Casimir bounds for a Heisenberg magnet on a graph of eight sites and 13 bonds

Site i has spin sᵢ and spin vector Sᵢ (ħ = 1). Enclose the lowest eigenvalue E₀ of
  (a) H = 2S₁·S₂ + S₁·S₃ + S₁·S₄ + S₂·S₃ + S₂·S₄ + S₃·S₅ + S₃·S₆ + S₄·S₇ + S₄·S₈ + S₅·S₆ + 2S₅·S₈ + 2S₆·S₇ + S₇·S₈, with all spins 1/2
  (b) H = S₁·S₂ + S₁·S₃ + S₁·S₄ + S₂·S₃ + S₂·S₄ + S₃·S₅ + S₃·S₆ + S₄·S₇ + S₄·S₈ + S₅·S₆ + S₅·S₈ + S₆·S₇ + S₇·S₈, with all spins 1/2

Bounds are rounded outwards (lower ones down, upper ones up). Percentages come from the rounded numbers as printed.

(a) Giving each term its own lowest eigenvalue, E₀ ≥ −12. Larger blocks can do better, and the addition of angular momenta solves some of them.

If the spins of two groups of sites add up to p ≥ q, the scalar product of their spin vectors is at least −q(p + 1). Allowing stars (a site with some of its neighbours), write H as the sum of the left sides in
  S₁·(S₂ + S₃ + S₄) ≥ −(1/2)·(5/2) = −5/4
  S₂·(S₁ + S₃ + S₄) ≥ −5/4
  S₅·(S₃ + S₈) ≥ −(1/2)·2 = −1
  S₆·(S₃ + S₅ + S₇) ≥ −5/4
  S₇·(S₄ + S₆ + S₈) ≥ −5/4
  S₈·(S₄ + S₅) ≥ −1
The shared terms add up: 1 + 1 = 2 for S₁·S₂, S₅·S₈, S₆·S₇. So E₀ ≥ −7.

Over all pairs of a group with total spin S, Σ Sᵢ·Sⱼ = [S(S+1) − Σ sᵢ(sᵢ+1)]/2. Allowing fully connected groups, write H as the sum of the left sides in
  S₅·(S₃ + S₆ + S₈) ≥ −5/4
  S₆·(S₃ + S₇) ≥ −1
  S₇·(S₄ + S₆) ≥ −1
  S₈·(S₄ + S₅ + S₇) ≥ −5/4
  S₁·S₂ + S₁·S₃ + S₂·S₃ ≥ (3/4 − 3·(3/4))/2 = −3/4
  S₁·S₂ + S₁·S₄ + S₂·S₄ ≥ −3/4
Here 1 + 1 = 2 for S₅·S₈, S₆·S₇, S₁·S₂. So E₀ ≥ −6. Allowing bipartite blocks (two groups with every bond between them) gains nothing.

For an upper bound, take a + b + c, where a = (1,2)(3,4)(5,8)(6,7), b = (1,2)(3,5)(4,8)(6,7), c = (1,2)(3,6)(4,7)(5,8) are products of singlets (↑↓ − ↓↑)/√2. Between two of them, Sᵢ·Sⱼ is −3/4 or 3/4 times the overlap if their bonds link i to j in an odd or even number of steps, and otherwise 0. So
  ⟨a|H|a⟩ = (3/4)(−2 − 2 − 2) = −9/2
  ⟨a|b⟩ = 1/2, ⟨a|H|b⟩ = (3/8)(−2 − 1 − 1 − 2 − 2) = −3
  ⟨a|c⟩ = 1/2, ⟨a|H|c⟩ = (3/8)(−2 − 1 − 1 − 2 − 2) = −3
  ⟨b|H|b⟩ = (3/4)(−2 − 1 − 1 − 2) = −9/2
  ⟨b|c⟩ = 1/4, ⟨b|H|c⟩ = (3/16)(−2 − 1 − 1 − 1 − 1 + 1 − 2 − 2 + 1) = −3/2
  ⟨c|H|c⟩ = (3/4)(−2 − 1 − 1 − 2) = −9/2
and ⟨H⟩ = [−9/2 + 2·(−3) + 2·(−3) − 9/2 + 2·(−3/2) − 9/2]/[1 + 2·(1/2) + 2·(1/2) + 1 + 2·(1/4) + 1] = −57/11 ≤ −5.1818.

Hence −6 ≤ E₀ ≤ −5.1818, a gap of 16% of the trial energy's depth below the spectrum's mean (at 0). Numerically (uncertified) E₀ ≈ −5.2361, so the lower bound has 93% of the slack.

(b) Term by term, E₀ ≥ −39/4.

Allowing stars, write H as the sum of the left sides in
  (1/2)S₁·(S₂ + S₃ + S₄) ≥ −(1/2)·(1/2)·(5/2) = −5/8
  (1/2)S₂·(S₁ + S₃ + S₄) ≥ −5/8
  (1/2)S₃·(S₁ + S₂ + S₅ + S₆) ≥ −(1/2)·(1/2)·3 = −3/4
  (1/2)S₄·(S₁ + S₂ + S₇ + S₈) ≥ −3/4
  (1/2)S₅·(S₃ + S₆ + S₈) ≥ −5/8
  (1/2)S₆·(S₃ + S₅ + S₇) ≥ −5/8
  (1/2)S₇·(S₄ + S₆ + S₈) ≥ −5/8
  (1/2)S₈·(S₄ + S₅ + S₇) ≥ −5/8
Here 1/2 + 1/2 = 1 for S₁·S₂, S₁·S₃, S₁·S₄, S₂·S₃, S₂·S₄, S₃·S₅, S₃·S₆, S₄·S₇, S₄·S₈, S₅·S₆, S₅·S₈, S₆·S₇, S₇·S₈. So E₀ ≥ −21/4 = −5.25.

Allowing fully connected groups, write H as the sum of the left sides in
  (1/2)S₃·(S₁ + S₂ + S₅ + S₆) ≥ −3/4
  (1/2)S₄·(S₁ + S₂ + S₇ + S₈) ≥ −3/4
  (1/2)S₅·(S₃ + S₆ + S₈) ≥ −5/8
  (1/2)S₆·(S₃ + S₅ + S₇) ≥ −5/8
  (1/2)S₇·(S₄ + S₆ + S₈) ≥ −5/8
  (1/2)S₈·(S₄ + S₅ + S₇) ≥ −5/8
  (1/2)[S₁·S₂ + S₁·S₃ + S₂·S₃] ≥ (1/2)(3/4 − 3·(3/4))/2 = −3/8
  (1/2)[S₁·S₂ + S₁·S₄ + S₂·S₄] ≥ −3/8
Here 1/2 + 1/2 = 1 for S₁·S₃, S₂·S₃, S₃·S₅, S₃·S₆, S₁·S₄, S₂·S₄, S₄·S₇, S₄·S₈, S₅·S₆, S₅·S₈, S₆·S₇, S₇·S₈, S₁·S₂. So E₀ ≥ −19/4 = −4.75. Allowing bipartite blocks gains nothing.

For an upper bound, take the state with
  S₁ + S₂ (spin 1) and S₃ + S₄ (spin 1) coupled to spin 0, with scalar product −2
  S₆ + S₈ (spin 1) and S₅ + S₇ (spin 1) coupled to spin 0, with scalar product −2
In a group of sites at its largest spin p, Sᵢ acts as sᵢ/p times the group's spin, and an inner bond gives sᵢsⱼ. A bond between separate factors of the state gives ⟨Sᵢᶻ⟩⟨Sⱼᶻ⟩. This gives ⟨H⟩ = 1/4 − 1/2 − 1/2 − 1/2 − 1/2 − 1/2 − 1/2 − 1/2 − 1/2 = −15/4 = −3.75.

Hence −4.75 ≤ E₀ ≤ −3.75, a gap of 27% of the trial energy's depth below the spectrum's mean (at 0). Numerically E₀ ≈ −3.7961, so the lower bound has 95% of the slack.